One electron on the bare nuclei of C₄H₅Cl (SMILES C=C/C=C/Cl)

The 10 nuclei of C₄H₅Cl are fixed by this idealized Z-matrix, in bohr and degrees:
C1
C2 C1 2.55
C3 C2 2.75 C1 123
C4 C3 2.5 C2 123 C1 180
Cl5 C4 3.25 C3 123 C2 180
H6 C1 2.05 C2 121 C3 180
H7 C1 2.05 C2 122 C3 0
H8 C2 2.05 C1 119 H6 0
H9 C3 2.05 C2 118 C1 0
H10 C4 2.05 C3 125 C2 0
One nonrelativistic electron in ℝ³ has H = −½Δ − Σ Zᵢ/rᵢ in atomic units. We enclose the deepest levels of this ion, C₄H₅Cl⁴⁵⁺.

Bounds are rounded outwards (lower ones down, upper ones up). Percentages come from the printed numbers.

Near a nucleus Z, the other 9 attract by Φ + U₁ + U₂ + …, where the multipole Uₗ has the angular mean square (Mₗrˡ)²/(2l+1), so M₁ is the field. Its 1s level should be near e = −Z²/2 − Φ. Distances are shown rounded, but all sums use them unrounded.
Cl5: Φ = 6/9.72 + 6/7.65 + 6/5.07 + 6/3.25 + 1/11.6 + 1/9.96 + 1/8.33 + 1/5.35 + 1/4.44 ≈ 5.150, so e ≈ −149.650. The fields, 0.57 from C4, 0.23 from C3, 0.10 from C2, 0.063 from C1 and 5 more, combine to M₁ = 1.05; M₂ = 0.242 and M₃ = 0.062.

Cutting space into disjoint balls and their exterior, with Neumann conditions, lowers every level. For a nucleus alone in a ball of radius d, the slopes of hydrogen's regular s and p solutions at Zd give floors, in units of Z²: Cl (d = 0.9) has its first two levels above −0.501×289 and −0.126×289; C (d = 0.7) has no level under −0.522×36; H (d = 0.6) has no level under −2.557. In Cl5's ball the others attract by at most Σ Z/(distance − 0.9) ≈ 6/8.82 + 6/6.75 + 6/4.17 + 6/2.35 + 1/10.7 + 1/9.06 + 1/7.43 + 1/4.45 + 1/3.54, which rounds up to 6.5. The exterior's potential is harmonic, so it is lowest on some ball's surface. For each ball, here are that attraction, the floors under its first two levels, and the floor under the potential on its surface.
ball | others | first | second | surface
C1 | 9.8 | −28.6 | – | −18.4
C2 | 12.1 | −30.9 | – | −20.7
C3 | 13.4 | −32.2 | – | −22.0
C4 | 14.1 | −32.9 | – | −22.7
Cl5 | 6.5 | −151.3 | −43.0 | −25.4
H9 (the worst H) | 13.4 | −16.0 | – | −15.1
So at most one level lies under ρ = −43, set by Cl5's second level, and the ground energy is at least −151.3, against −1058 for the united atom. The balls tried give no ρ a full hartree above the 1s levels of C, so those aren't enclosed.

With that count, Temple's lower bound lies about σ²/(−43 − e) under the energy of a trial function with variance σ². A plain 1s has σ² ≈ M₁²/Z² + 9M₂²/2Z⁴ + 45M₃²/Z⁶. The factor 1 + Σ Uₗ(1/(lZ²) + r/((l+1)Z)), over l ≤ L, cancels those multipoles and gains about 9M₁²/4Z⁴ + 15M₂²/2Z⁶ + 525M₃²/8Z⁸.
Cl5: σ² ≈ 1.05²/289 + 0.242²/18560 + 0.062²/536390 ≈ 0.0038, and with every remainder bounded it is at most 0.0039, costing 0.0039/107 = 3.6×10⁻⁵. Polarizing gains 3.0×10⁻⁵ + 1.8×10⁻⁸ + 3.6×10⁻¹¹, and leaves σ² ≤ 3.4×10⁻⁶, 1.5×10⁻⁸, 6.4×10⁻⁹ for L = 1, 2, 3.

Temple's and Ritz's bounds take 0.1 s of interval arithmetic. The table has the level's enclosure without polarization, its widths before rounding as L grows, and the best enclosure.
level | near | L=0 | widths at L=1, 2, 3 | best | width/Φ
1 | Cl5 | [−149.650507, −149.650470] | 3×10⁻⁸, 1×10⁻¹⁰, 6×10⁻¹¹ | [−149.650499958, −149.650499957] | 2×10⁻⁸%

To more digits Cl5's e is in [−149.6504704, −149.6504703], so level 1 lies between 2.95×10⁻⁵ and 2.97×10⁻⁵ below it. The balls' −151.3 was 1.1% too low.